Bounds on BHe₂⁷⁺ (line with spacings R and 3R/2, R = 0.8 bohr) carried over from other molecules

Two electrons move in the continuum around fixed nuclei: B, He(1) and He(2) lie on a line in that order, with spacings R and 3R/2, where R = 0.8. In atomic units Ĥ = h₁ + h₂ + 1/r₁₂, with h = −∇²/2 − 5/r_B − 2/r_He(1) − 2/r_He(2). Energies omit the nuclear repulsion, 10/0.8 + 4/1.2 + 10/2 ≈ 20.833. The point group is C∞v, of whose rotations about the z axis only multiples of 45° are used to sort the states. How well do certified results for other charges and sizes bound the energy E of its lowest singlet and triplet, with no new integral?

Bounds are rounded outwards (lower ones down, upper ones up), with L/κ and its weighted sum rounded down and the cost of missing charge up. Percentages come from the printed numbers.

Let another molecule have the certified lower bound L, and fit on some of these centres when enlarged κ times. Scaling gives κT − ΣZ/r + 1/r₁₂ ≥ L/κ with its charges Z, where T is the kinetic energy. From a library of solved molecules of comparable charge and size, a linear program picks some, with weights w that use no more repulsion than Ĥ has (Σw ≤ 1), and leave a share t = 1 − Σwκ ≥ 0 of T. If charges totalling z are missing once w is rounded down, they and tT are bounded like a hydrogenic atom, which costs z²/t for singlets and 5z²/(8t) for triplets. Then E is at least Σ wL/κ less that cost. Each row names a molecule, its charges and the centres that it is put on, and κ is the first two centres' distance here over that in the molecule (rounded up if irrational).

singlets of diatomics | L | κ | Z at B | Z at He(1) | Z at He(2) | L/κ | w
BeLi⁵⁺ (4, 3) on B, He(2) | −16.063 | 2/2.5 = 0.8 | 4 | 0 | 3 | −20.079 | 0.565
Be₂⁶⁺ (4, 4) on B, He(1) | −23.854 | 0.8/1 = 0.8 | 4 | 4 | 0 | −29.818 | 0.163
CB⁹⁺ (6, 5) on B, He(1) | −51.191 | 0.8/0.6 = 4/3 | 6 | 5 | 0 | −38.394 | 0.021
N₂¹²⁺ (7, 7) on B, He(2) | −57.682 | 2/1.5 = 4/3 | 7 | 0 | 7 | −43.262 | 0.043
OC¹²⁺ (8, 6) on B, He(1) | −84.816 | 0.8/0.5 = 1.6 | 8 | 6 | 0 | −53.010 | 0.206
weighted sum |  | 374/375 | 4.987 | 1.993 | 1.996 | −29.7916 | 0.998

With z = 0.013 + 0.007 + 0.004 and t = 1/375, E ≥ −29.7916 − 0.2160 = −30.0076.

singlets of up to three centres | L | κ | Z at B | Z at He(1) | Z at He(2) | L/κ | w
BeLiH⁶⁺ (4, 1, 3) on B, He(1), He(2) | −18.119 | 0.8/1 = 0.8 | 4 | 1 | 3 | −22.649 | 0.5
BeHe₂⁶⁺ (4, 2, 2) on B, He(1), He(2) | −19.462 | 0.8/1 = 0.8 | 4 | 2 | 2 | −24.328 | 0.25
OBe¹⁰⁺ (8, 4) on B, He(1) | −75.630 | 0.8/0.5 = 1.6 | 8 | 4 | 0 | −47.269 | 0.25
weighted sum |  | 1 | 5 | 2 | 2 | −29.2238 | 1

No charge is missing, so E ≥ −29.2238. From above, the library's best singlet trial function for this shape, that of BeLiH⁶⁺ (4, 1, 3) on B, He(1), He(2), with κ = 0.8, has T ≤ 13.511, 1/r₁₂ ≤ 2.167 and Σ1/r ≥ 7.310 at B, 2.101 at He(1) and 0.817 at He(2), so E ≤ 13.511/0.8² + (2.167 − 5·7.310 − 2·2.101 − 2·0.817)/0.8 ≤ −29.162.

triplets of diatomics | L | κ | Z at B | Z at He(1) | Z at He(2) | L/κ | w
Li₂⁴⁺ (3, 3) on B, He(1) | −12.860 | 0.8/1.25 = 0.64 | 3 | 3 | 0 | −20.094 | 0.05
BeLi⁵⁺ (4, 3) on B, He(2) | −14.909 | 2/2.5 = 0.8 | 4 | 0 | 3 | −18.637 | 19/48
BLi⁶⁺ (5, 3) on B, He(2) | −19.815 | 2/2.5 = 0.8 | 5 | 0 | 3 | −24.769 | 13/48
CB⁹⁺ (6, 5) on B, He(1) | −46.157 | 0.8/0.6 = 4/3 | 6 | 5 | 0 | −34.618 | 0.0625
N₂¹²⁺ (7, 7) on B, He(1) | −73.831 | 0.8/0.5 = 1.6 | 7 | 7 | 0 | −46.145 | 0.21875
weighted sum |  | 749/750 | 4.99375 | 1.99375 | 2 | −27.3480 | 479/480

With z = 0.00625 + 0.00625 and t = 1/750, E ≥ −27.3480 − 0.0733 = −27.4213.

triplets of up to three centres | L | κ | Z at B | Z at He(1) | Z at He(2) | L/κ | w
BeHe₂⁶⁺ (4, 2, 2) on B, He(1), He(2) | −16.608 | 0.8/1 = 0.8 | 4 | 2 | 2 | −20.760 | 1
weighted sum |  | 0.8 | 4 | 2 | 2 | −20.7600 | 1

With z = 1 and t = 0.2, E ≥ −20.7600 − 3.1250 = −23.8850. From above, the library's best triplet trial function for this shape, that of BeHe₂⁶⁺ (4, 2, 2) on B, He(1), He(2), with κ = 0.8, has T ≤ 11.346, 1/r₁₂ ≤ 0.881 and Σ1/r ≥ 5.000 at B, 3.244 at He(1) and 1.172 at He(2), so E ≤ 11.346/0.8² + (0.881 − 5·5.000 − 2·3.244 − 2·1.172)/0.8 ≤ −23.460.

Solving this system directly shows the losses. In brackets is each bound's distance from the direct upper bound, relative to the ionization energy (the ion's ground energy, from a separate trial function, less this level's upper bound: −16.060 + 29.193 = 13.133 for ¹Σ⁺, −16.060 + 23.552 = 7.492 for ³Σ⁺):

spin | direct enclosure | direct, without electron repulsion | carried lower bounds | carried upper bound
singlet | [−29.1930842, −29.1930147] | −32.134 (22%) | −30.0076 (6.2%), −29.2238 (0.23%) | −29.162 (0.24%)
triplet | [−23.552300, −23.552008] | −24.694 (15%) | −27.4213 (52%), −23.8850 (4.4%) | −23.460 (1.2%)

The carried bounds alone put the triplet at least 5.2770 above the singlet.